A rank-one comparison for the transverse-field Ising model on an open chain of five sites

Each site has a spin ½ with Pauli matrices X, Y, Z, and a string is a product of these. Enclose the lowest eigenvalue E₀ of
  (a) H = 2Z₁Z₂ + 2Z₂Z₃ + 2Z₃Z₄ + 2Z₄Z₅ − 4X₁ − 3X₂ − 3X₃ − 3X₄ − 4X₅
  (b) H = 2Z₁Z₂ + 2Z₂Z₃ + 2Z₃Z₄ + 2Z₄Z₅ − 5X₁ − 5X₂ − 5X₃ − 5X₄ − 5X₅
  (c) H = 2Z₁Z₂ + Z₂Z₃ + Z₃Z₄ + 2Z₄Z₅ − 4X₁ − 5X₂ − 5X₃ − 5X₄ − 4X₅

Bounds, including intermediate ones, are rounded outwards (lower ones down, upper ones up). Percentages come from the rounded numbers as printed.

(a) Write H = T + V, with T the field. Flipping all spins changes neither. In the Z basis and in binary order from all up, with the first spin kept up, V = 8, 4, 0, 4, 0, −4, 0, 4, 0, −4, −8, −4, 0, −4, 0, 4. Adding the two minima gives E₀ ≥ −17 − 8 = −25.

By Perron–Frobenius the ground state is even under that flip, and an even excitation of T's ground state φ reverses at least two X's. In the even sector, T's lowest level is −17 and its next is Δ = 2(3 + 3) = 12 higher, so there T ≥ −5 − 12|φ⟩⟨φ|. With D = V + 13.42, this gives H + 18.42 ≥ D − Δ|φ⟩⟨φ|. As D is positive, the right side is nonnegative just when ⟨φ|D⁻¹|φ⟩ ≤ 1/Δ, and φ weights all configurations equally. Counting equal values of V together, 16⟨φ|D⁻¹|φ⟩ is
  1/5.42 + 4/9.42 + 6/13.42 + 4/17.42 + 1/21.42 ≤ 1.3326 ≤ 16/12,
which proves E₀ ≥ −18.42.

For an upper bound, start from the state with X₁ = X₂ = X₃ = X₄ = X₅ = 1. With c = cos θ and s = sin θ, U = exp(iθG/2) has U†PU = cP + i·sPG if P anticommutes with G. Apply U in turn for
  G = Y₃Z₄, c₁ = 24/25, s₁ = −7/25
  G = Y₂Z₃, c₂ = 24/25, s₂ = −7/25
  G = Y₁Z₂, c₃ = 24/25, s₃ = −7/25
  G = Z₄Y₅, c₄ = 24/25, s₄ = −7/25
Only products of the fixed strings have nonzero means in the starting state, so ⟨Z₁Z₂⟩ = s₃ = −7/25, ⟨Z₂Z₃⟩ = s₂ = −7/25, ⟨Z₃Z₄⟩ = s₁ = −7/25, ⟨Z₄Z₅⟩ = s₄ = −7/25, ⟨X₁⟩ = c₃ = 24/25, ⟨X₂⟩ = c₂c₃ = 576/625, ⟨X₃⟩ = c₁c₂ = 576/625, ⟨X₄⟩ = c₁c₄ = 576/625, ⟨X₅⟩ = c₄ = 24/25. This gives ⟨H⟩ = 2·(−7/25) + 2·(−7/25) + 2·(−7/25) + 2·(−7/25) − 4·(24/25) − 3·(576/625) − 3·(576/625) − 3·(576/625) − 4·(24/25) = −18.2144.

Hence −18.42 ≤ E₀ ≤ −18.2144, a gap of 17% of the trial energy's depth below the lowest level of the field alone (at −17). Numerically (uncertified) E₀ ≈ −18.2507, so the lower bound has 82% of the slack.

(b) Now V = 8, 4, 0, 4, 0, −4, 0, 4, 0, −4, −8, −4, 0, −4, 0, 4. Adding the two minima gives E₀ ≥ −25 − 8 = −33.

In the even sector, T's lowest level is −25 and its next is Δ = 2(5 + 5) = 20 higher, so there T ≥ −5 − 20|φ⟩⟨φ|. With D = V + 20.82, this gives H + 25.82 ≥ D − Δ|φ⟩⟨φ|. Then 16⟨φ|D⁻¹|φ⟩ is
  1/12.82 + 4/16.82 + 6/20.82 + 4/24.82 + 1/28.82 ≤ 0.7999 ≤ 16/20,
which proves E₀ ≥ −25.82.

For an upper bound, start from the state with X₁ = X₂ = X₃ = X₄ = X₅ = 1. Apply U in turn for
  G = Y₁Z₂, c₁ = 40/41, s₁ = −9/41
  G = Z₂Y₃, c₂ = 40/41, s₂ = −9/41
  G = Z₃Y₄, c₃ = 40/41, s₃ = −9/41
  G = Z₄Y₅, c₄ = 40/41, s₄ = −9/41
Then ⟨Z₁Z₂⟩ = s₁ = −9/41, ⟨Z₂Z₃⟩ = s₂ = −9/41, ⟨Z₃Z₄⟩ = s₃ = −9/41, ⟨Z₄Z₅⟩ = s₄ = −9/41, ⟨X₁⟩ = c₁ = 40/41, ⟨X₂⟩ = c₁c₂ = 1600/1681, ⟨X₃⟩ = c₂c₃ = 1600/1681, ⟨X₄⟩ = c₃c₄ = 1600/1681, ⟨X₅⟩ = c₄ = 40/41. This gives ⟨H⟩ = 2·(−9/41) + 2·(−9/41) + 2·(−9/41) + 2·(−9/41) − 5·(40/41) − 5·(1600/1681) − 5·(1600/1681) − 5·(1600/1681) − 5·(40/41) ≤ −25.7894.

Hence −25.82 ≤ E₀ ≤ −25.7894, a gap of 3.9% of the trial energy's depth below the lowest level of the field alone (at −25). Numerically E₀ ≈ −25.8040, so the lower bound has 52% of the slack.

(c) Now V = 6, 2, 0, 4, 2, −2, 0, 4, 0, −4, −6, −2, 0, −4, −2, 2. Adding the two minima gives E₀ ≥ −23 − 6 = −29.

In the even sector, T's lowest level is −23 and its next is Δ = 2(4 + 4) = 16 higher, so there T ≥ −7 − 16|φ⟩⟨φ|. With D = V + 16.64, this gives H + 23.64 ≥ D − Δ|φ⟩⟨φ|. Then 16⟨φ|D⁻¹|φ⟩ is
  1/10.64 + 2/12.64 + 3/14.64 + 4/16.64 + 3/18.64 + 2/20.64 + 1/22.64 ≤ 0.9996 ≤ 16/16,
which proves E₀ ≥ −23.64.

For an upper bound, take these blocks side by side (unnormalized, with Z = 1 on ↑):
  4|↑↑⟩ + 5|↑↓⟩ + 5|↓↑⟩ + 4|↓↓⟩ on sites 1 and 2, with ⟨X₁⟩ = ⟨X₂⟩ = 40/41, ⟨Z₂⟩ = 0, ⟨Z₁Z₂⟩ = −9/41
  |↑⟩ + |↓⟩ on site 3, with ⟨X₃⟩ = 1, ⟨Z₃⟩ = 0
  4|↑↑⟩ + 5|↑↓⟩ + 5|↓↑⟩ + 4|↓↓⟩ on sites 4 and 5, with ⟨X₄⟩ = ⟨X₅⟩ = 40/41, ⟨Z₄⟩ = 0, ⟨Z₄Z₅⟩ = −9/41
A term's mean is the product of its parts' means in the blocks. This gives ⟨H⟩ = 2·(−9/41) + 2·(−9/41) − 4·(40/41) − 5·(40/41) − 5 − 5·(40/41) − 4·(40/41) = −961/41 ≤ −23.4390.

Hence −23.64 ≤ E₀ ≤ −23.4390, a gap of 46% of the trial energy's depth below the lowest level of the field alone (at −23). Numerically E₀ ≈ −23.5416, so the upper bound has 51% of the slack.